A sum of squares for two coupled anharmonic coordinates

(a) A particle in two dimensions has H = −∇² + V with V = x⁴/2 + x²y/4 + 9y² (ħ²/2m = 1). E₀ is its lowest energy. Enclose E₀ between a sum of squares and a Gaussian.
(b) As in (a), with V = x⁴/2 + 2x²y + 9y².
(c) As in (a), with V = x⁴/2 + 4x²y + 9y².

Bounds are rounded outwards (lower ones down, upper ones up). Gaps and percentages come from the rounded numbers as printed.

(a) For any real vector field W, H = ΣAᵢ†Aᵢ + U with Aᵢ = ∂ᵢ + Wᵢ and U = V + div W − |W|². So E₀ ≥ min U.

W = (x, y) has div W = 2 and |W|² = x² + y², so
  U = x⁴/2 + x²y/4 − x² + 8y² + 2
    = (1/2)(x² + y/4 − 1)² + (255/32)(y + 4/255)² + 382/255
and E₀ ≥ 382/255 > 1.498.

W = (3x/4, 47y/16) has div W = 59/16 and |W|² = 9x²/16 + 2209y²/256, so
  U = x⁴/2 + x²y/4 − 9x²/16 + 95y²/256 + 59/16
    = (1/2)(x² + y/4 − 9/16)² + (87/256)(y + 6/29)² + 52187/14848
and E₀ ≥ 52187/14848 > 3.514.

W = (4x/5, 119y/40 + 1/40) has div W = 151/40 and |W|² = 16x²/25 + 14161y²/1600 + 119y/800 + 1/1600, so
  U = x⁴/2 + x²y/4 − 16x²/25 + 239y²/1600 − 119y/800 + 6039/1600
    = (1/2)(x² + y/4 − 13/20)² + x²/100 + (189/1600)(y + 11/189)² + 134671/37800
and E₀ ≥ 134671/37800 > 3.562.

Upper bound. Let ψ² be Gaussian with variances (α, β) and mean (0, y₀), so that its kinetic energy is 1/(4α) + 1/(4β). Here ⟨V⟩ = 3α²/2 + y₀α/4 + 9y₀² + 9β. With α = 1/2, β = 1/6 and y₀ = 0, E₀ ≤ (1/2 + 3/2) + (3/8 + 3/2) = 31/8 = 3.875.

So 3.562 ≤ E₀ ≤ 3.875, a gap of 8.1% of the zero-point energy. Numerically (uncertified) E₀ ≈ 3.8409. On the same scale the lower bounds 1.498, 3.514 and 3.562 miss it by 61%, 8.5% and 7.3%, and the upper by 0.89%.

(b) W = (x, y) has div W = 2 and |W|² = x² + y², so
  U = x⁴/2 + 2x²y − x² + 8y² + 2
    = (1/2)(x² + 2y − 1)² + 6(y + 1/6)² + 4/3
and E₀ ≥ 4/3 > 1.33.

W = (x/2, 5y/2) has div W = 3 and |W|² = x²/4 + 25y²/4, so
  U = x⁴/2 + 2x²y − x²/4 + 11y²/4 + 3
    = (1/2)(x² + 2y − 1/4)² + (3/4)(y + 1/3)² + 277/96
and E₀ ≥ 277/96 > 2.88.

W = (7x/10, 13y/5 + 1/5) has div W = 33/10 and |W|² = 49x²/100 + 169y²/25 + 26y/25 + 1/25, so
  U = x⁴/2 + 2x²y − 49x²/100 + 56y²/25 − 26y/25 + 163/50
    = (1/2)(x² + 2y − 27/50)² + x²/20 + (6/25)(y + 1/12)² + 5836/1875
and E₀ ≥ 5836/1875 > 3.11.

W = (2x/3, x²/3 + 3y) has div W = 11/3 and |W|² = x⁴/9 + 2x²y + 4x²/9 + 9y², so
  U = 7x⁴/18 − 4x²/9 + 11/3
    = (7/18)(x² − 4/7)² + 223/63
and E₀ ≥ 223/63 > 3.53.

Upper bound. Here ⟨V⟩ = 3α²/2 + 2y₀α + 9y₀² + 9β. With α = 1/2, β = 1/6 and y₀ = 0, E₀ ≤ (1/2 + 3/2) + (3/8 + 3/2) = 31/8 < 3.88.

So 3.53 ≤ E₀ ≤ 3.88, a gap of 9.2% of the zero-point energy. Numerically (uncertified) E₀ ≈ 3.794. On the same scale the lower bounds 1.33, 2.88, 3.11 and 3.53 miss it by 65%, 24%, 18% and 7.0%, and the upper by 2.3%.

(c) W = (x/2, y/2) has div W = 1 and |W|² = x²/4 + y²/4, so
  U = x⁴/2 + 4x²y − x²/4 + 35y²/4 + 1
    = (1/2)(x² + 4y − 1/4)² + (3/4)(y + 2/3)² + 61/96
and E₀ ≥ 61/96 > 0.63.

W = (0, y) has div W = 1 and |W|² = y², so
  U = x⁴/2 + 4x²y + 8y² + 1
    = (1/2)(x² + 4y)² + 1
and E₀ ≥ 1.

W = (x/3, 2x²/3 + 3y) has div W = 10/3 and |W|² = 4x⁴/9 + 4x²y + x²/9 + 9y², so
  U = x⁴/18 − x²/9 + 10/3
    = (1/18)(x² − 1)² + 59/18
and E₀ ≥ 59/18 > 3.27.

Upper bound. Here ⟨V⟩ = 3α²/2 + 4y₀α + 9y₀² + 9β. With α = 1/2, β = 1/6 and y₀ = 0, E₀ ≤ (1/2 + 3/2) + (3/8 + 3/2) = 31/8 < 3.88.

So 3.27 ≤ E₀ ≤ 3.88, a gap of 17% of the zero-point energy. Numerically (uncertified) E₀ ≈ 3.568. On the same scale the lower bounds 0.63, 1.00 and 3.27 miss it by 82%, 72% and 8.4%, and the upper by 8.7%.